The head of the 1 ← 0 band of ³²S¹H⁻

For the ¹Σ⁺ state of ³²S¹H⁻, let ρ = r/(1.345 Å) > 0 be the scaled bond length and z = 1 − 1/ρ. At rotational quantum number J, in cm⁻¹,

H_J = 9.538(−d²/dρ² + J(J + 1)/ρ²) + V, V = 185800z² − 77000z³ − 190000z⁴ − 143000z⁵ + 880000z⁶.

The constant B = 9.538 belongs to the reduced mass 0.97703 u. V was fitted to CCSD(T)/def2-TZVPPD energies from 1.08 to 1.90 Å (rms error 10 cm⁻¹ about its unrounded minimum) and made to keep a single well outside that range; the rounded numbers define H_J.

Its eigenvalues are E(v, J), v = 0, 1, …. The R branch has lines R(J) = E(1, J + 1) − E(0, J). Find a J at which they stop rising and turn back, and prove it. All claims are about this model, not about experiment.

Bounds, including derived ones, are rounded outwards (lower ones down, upper ones up). Widths come from the rounded bounds, not all of which are printed.

An uncertified grid solution has rotational constants B₀ = 9.3907 and B₁ = 9.0939. With m = J + 1 the lines are then near 2548.70 + 18.4846m − 0.2968m², highest at J ≈ 30.1. The centrifugal term −4Dm³, with D = 9.538²/185800 = 0.000490, moves this to 24.0, and the grid's own lines peak at J = 24. A proof needs opposite signs for

R(24) − R(23) = E(1, 25) − E(1, 24) − E(0, 24) + E(0, 23),
R(25) − R(24) = E(1, 26) − E(1, 25) − E(0, 25) + E(0, 24).

Upper bounds alone decide neither. Sharp lower bounds up to v = 1 need a rough one on v = 2. Sturm's theorem gives V ≥ 129600(z + 0.01)² − 44 on z < 1. This Kratzer potential has the exact levels 129600·1.01²·(1 − g/n²) − 44, with g = 129600/9.538 = 13587.7542 and n = v + ½ + √(g + (J + ½)²). Hence E(2, 23) ≥ 10297 (n = 121.411750), E(2, 24) ≥ 10701 (n = 121.613409), E(2, 25) ≥ 11118 (n = 121.823109) and E(2, 26) ≥ 11550 (n = 122.040806).

At J = 25, the 2 functions ρ^(137.2 + k) exp(−130ρ), k = 0, 1, have Ritz values θ = 7217.74, 9573.96, rounded up. The residuals (H − θᵢ)φᵢ of the Ritz vectors have the Gram matrix

G ≈ [2920, 139.6; 139.6, 9371].

The distances to 11118 are d = 3900, 1544. Lehmann's lower bounds are the eigenvalues of the matrix form of Temple's formula,

θᵢδᵢⱼ − Gᵢⱼ/√(dᵢdⱼ) ≈ [7216.99, −0.06; −0.06, 9567.88],

namely E(0, 25) ≥ 7216.98 and E(1, 25) ≥ 9567.88.

The table's first two rows take their upper bounds from ρ^137.2 to ρ^138.2, times exp(−130ρ), and each later row adds one power at either end. Widths of enclosures are relative to 2B = 19.076, the spacing of lines near the band's origin. Bounds that are not printed are kept to 6 decimals. Lehmann's times leave out optimizing the Kratzer potential and the exponents.

lower bounds | width of E(0, 25) | width of E(1, 25) | R(24) − R(23) | R(25) − R(24) | time
Kratzer | 908% | 2450% | [−642, 645] | [−637, 644] | 200 ms
Lehmann, 2 functions | 4.0% | 32% | [−9, 9] | [−9, 10] | 20 ms
Lehmann, 4 functions | 0.024% | 31% | [−6, 7] | [−7, 6] | 20 ms
Lehmann, 6 functions | 0.0012% | 0.033% | [0.424, 0.435] | [−0.466, −0.442] | 30 ms
Lehmann, 8 functions | 4.2×10⁻⁵% | 0.016% | [0.4273, 0.4331] | [−0.4538, −0.4473] | 30 ms
Lehmann, 10 functions | 1.0×10⁻⁵% | 7.9×10⁻⁵% | [0.430311, 0.430352] | [−0.450395, −0.450369] | 40 ms

Both signs are first decided with 6 functions. The last row gives

J | E(0, J) | E(1, J + 1) | R(J)
23 | [6353.351986, 6353.351988] | [9147.666224, 9147.666247] | [2794.314236, 2794.314261]
24 | [6777.613654, 6777.613655] | [9572.358227, 9572.358242] | [2794.744572, 2794.744588]
25 | [7217.257329, 7217.257331] | [10011.551524, 10011.551532] | [2794.294193, 2794.294203]

So the R branch of ³²S¹H⁻ turns back at J = 24, about 246 cm⁻¹ above the band's origin. The rigid estimate 30.1 is 6 lines too late, and the corrected one, 24.0, names the right line.

Gaps and ratios use the printed bounds unless stated. Intermediate decimals and uncertified values are each rounded from full precision, but the formula for the lines and both estimates of J use the printed constants.